Weighted cluster bounds for the Kondo lattice model on the stacked kagome lattice at n = 5/6

Spin-½ electrons move on an infinite three-dimensional lattice with sites A, B and C in each cell. Each site i also has a localized spin ½, labelled i′. Each cell's bonds, with the far end's cell offset in brackets, are of two types:
  α: A–B, A–C, B–C, B–A(1,0,0), C–A(0,1,0), B–C(1,−1,0), with t = 1
  β (between layers): A–A(0,0,1), B–B(0,0,1), C–C(0,0,1), with t = 0.25
Each site has six bonds.

  H = −Σ_bonds t T_ij + Σ_sites J_K S_i·S_i′,

with T_ij = Σ_σ (c†_iσ c_jσ + h.c.), n_i = n_i↑ + n_i↓ and S_i the spin at i. Here J_K = 4. There are n = 5/6 electrons per site, or 5/2 per cell, and e is the ground-state energy per site. How well do clusters of 2 to 5 sites, and stars, bound e from below?

Bounds are rounded outwards (lower ones down, upper ones up), and levels are rounded down unless marked “about”. Unless stated otherwise, gaps and percentages come from the printed numbers.

Single bonds. Sharing each site's terms equally among its bonds writes H − μ Σ n_i, with μ = −3, as a sum of two-site operators h.
  α, 6 per cell: h = −T_12 + (2/3)(S_1·S_1′ + S_2·S_2′) + 0.5(n_1 + n_2). With N = 0 to 4 electrons the lowest levels are 0, 1/3 − (1/3)√13 ≥ −0.8686, −1.1182, 4/3 − (1/3)√13 ≥ 0.1314 and 2.
  β, 3 per cell: h = −0.25 T_12 + (2/3)(S_1·S_1′ + S_2·S_2′) + 0.5(n_1 + n_2). The levels are 0, 1/3 − (1/12)√37 ≥ −0.1736, −0.0670, 4/3 − (1/12)√37 ≥ 0.8264 and 2.
A cell has ⟨Σ n_i⟩ = 2.5, so e ≥ [6 × (−1.1182) + 3 × (−0.1736) − 3 × 2.5]/3 = −4.9100.

Stars. Give each site its own terms, with μ = −1, and half of each of its bonds. Its neighbours then enter through a single orbital 2, with hopping ½√(Σt²).
  Σt² = 4 × 1² + 2 × 0.25², so h = −√1.03125 T_12 + 4 S_1·S_1′ + n_1, with lowest levels 0, −1 − 0.125√130 ≥ −2.4253, −2.4240, −0.125√322 ≥ −2.2431 and 2 for N = 0 to 4.
So e ≥ [3 × (−2.4253) − 1 × 2.5]/3 ≥ −3.2587.

Upper bounds come from trial states. Uncorrelated sites, filled at random so as to minimize just the on-site terms, have energy −2.5. A Fermi sea among frozen local spins (hardly any net spin) gives e ≤ −2.0139. Separate rods holding 5/9 of the bonds, in matrix-product states of bond dimension 120, give e ≤ −2.9411. A gap is the distance from a lower bound to −2.9411, relative to the energy −2.5 + 2.9411 = 0.4411 gained over the uncorrelated sites.

Anderson's clusters. Averaging a ground state over the lattice's symmetries keeps its energy and gives equivalent terms equal means. All sites are equivalent. So if a cluster operator h has the same total coefficient, for each type of term, as one cell of H − μ Σ n_i, then 3e − 2.5μ = ⟨h⟩, which is at least the lowest level λ of h over all sectors of particle number and Sᶻ. Each bound has its own best μ, and a cluster's means refer to a mixture of the lowest states of h with the right density. The table gives the lower bound on e when each total is shared equally, and when the shares are optimized. Sites are named by position, so B100 is site B of cell (1,0,0).
row | sites | shape | bonds | largest sector | equal weights | optimized | gap | seconds
(a) | A000 B000 A001 | path | 1α 1β | 56 | −4.7631 | −4.2090 | 287% | <0.1
(b) | A000 B000 C000 A001 | triangle, one dangling site | 3α 1β | 346 | −3.7799 | −3.5389 | 136% | 0.2
(c) | A000 B000 C000 A001 B001 | triangle, 4-ring | 4α 2β | 2252 | −3.7151 | −3.5108 | 129% | 1
(d) | A010 B010 C010 B011 C100 | triangle, two dangling sites | 4α 1β | 2252 | −3.7185 | −3.3685 | 97% | 1
Optimized, (b) with 4 sites beats every equal-weight row. At equal size, optimized (d) beats (c) despite having fewer bonds. No row reaches the star bound.

Number the sites as listed, from 1. Row (a) has bonds α 12, β 13. Its optimized weights, at μ = −2.83, round to
  h = −6 T_12 − 0.75 T_13 + 7.23 S_1·S_1′ + 4.67 S_2·S_2′ + 0.1 S_3·S_3′ + 4.36 n_1 + 4.1 n_2 + 0.03 n_3.
With 0, 1, 2, … electrons the lowest levels are about 0.00, −5.41, −5.552, −5.552, −5.34, 3.08, 16.98. The proved minimum gives e ≥ [−5.5524 − 2.83 × 2.5]/3 ≥ −4.2092. A separate certificate, not shown, has less rounded coefficients, and its own minimum over all particle numbers gives −4.2090.

Row (b) has bonds α 12 13 23, β 14. Its optimized weights, at μ = −1.45, round to
  h = −4.46(T_12 + T_13)/2 − 1.54 T_23 − 0.75 T_14 + 5.58 S_1·S_1′ + 6.15(S_2·S_2′ + S_3·S_3′)/2 + 0.27 S_4·S_4′ + 1.88 n_1 + 2.4(n_2 + n_3)/2 + 0.07 n_4.
The levels are about 0.00, −4.94, −6.86, −6.992, −6.992, −6.58, −3.46, 1.20, 8.70. The proved minimum gives e ≥ [−6.9924 − 1.45 × 2.5]/3 ≥ −3.5392. A separate certificate with less rounded coefficients gives −3.5389.

Row (c) has bonds α 12 13 23 45, β 14 25. Its optimized weights, at μ = −1.51, round to
  h = −2.1 T_12 − 3.71(T_13 + T_23)/2 − 0.19 T_45 − 0.75(T_14 + T_25)/2 + 8.11(S_1·S_1′ + S_2·S_2′)/2 + 3.24 S_3·S_3′ + 0.65(S_4·S_4′ + S_5·S_5′)/2 + 3.05(n_1 + n_2)/2 + 1.31 n_3 + 0.17(n_4 + n_5)/2.
The levels are about 0.00, −4.47, −6.34, −6.66, −6.757, −6.759, −6.43, −5.90, −2.60, 2.67, 9.06. The proved minimum gives e ≥ [−6.7586 − 1.51 × 2.5]/3 = −3.5112. A separate certificate with less rounded coefficients gives −3.5108.

Row (d) has bonds α 12 13 23 25, β 24. In its certificate, at μ = −1.54, h is the sum over rows of the coefficient times the average of the operators.
operators | equal share | mean at equal shares (uncertified) | optimized coefficient, rounded
T_ij on α bonds, total −6:
  T_12, T_23 | 1/2 | 0.96 | −3.82
  T_13 | 1/4 | 1.04 | −0.46
  T_25 | 1/4 | 0.78 | −1.72
S_i·S_i′, total 12:
  S_1·S_1′, S_3·S_3′ | 2/5 | −0.35 | 2.78
  S_2·S_2′ | 1/5 | −0.17 | 8.59
  S_4·S_4′ | 1/5 | −0.71 | 0.1
  S_5·S_5′ | 1/5 | −0.61 | 0.53
n_i, total 4.62:
  n_1, n_3 | 2/5 | 0.80 | 1.42
  n_2 | 1/5 | 0.71 | 2.92
  n_4 | 1/5 | 0.96 | 0.01
  n_5 | 1/5 | 0.89 | 0.27
The terms that leave no choice add −0.75 T_24.
The levels are about 0.00, −5.44, −6.11, −6.219, −6.260, −6.259, −6.13, −5.29, −3.35, −1.19, 9.24. The proved minimum gives e ≥ [−6.2597 − 1.54 × 2.5]/3 = −3.3699. A separate certificate with less rounded coefficients gives −3.3685. Equal weights let ⟨S_2·S_2′⟩ exceed ⟨S_4·S_4′⟩ by 0.54, and the optimum brings both to about −0.51.

Reweighting (d) gains 0.3500, or 45% of its gap at equal weights. By the unrounded bounds of separate runs, reweighting only S_i·S_i′ gives 60% of that gain, only n_i gives 10% and only T_ij gives 4%. Reweighting all but S_i·S_i′ gives 11%, all but n_i gives 79% and all but T_ij gives 84%.

The gap 0.4274 of (d) splits among the terms of H by the difference of their uncertified means:
term | coefficient per site | mean in the bound | in the best trial state | part of the gap
T_ij on α bonds | −2 | 0.625 | 0.358 | 0.534
T_ij on β bonds | −0.25 | 0.325 | 0.000 | 0.081
S_i·S_i′ | 4 | −0.509 | −0.556 | −0.188

Result: −3.2587 ≤ e ≤ −2.9411, a gap of 72%. The lower bound comes from the stars, as worked above.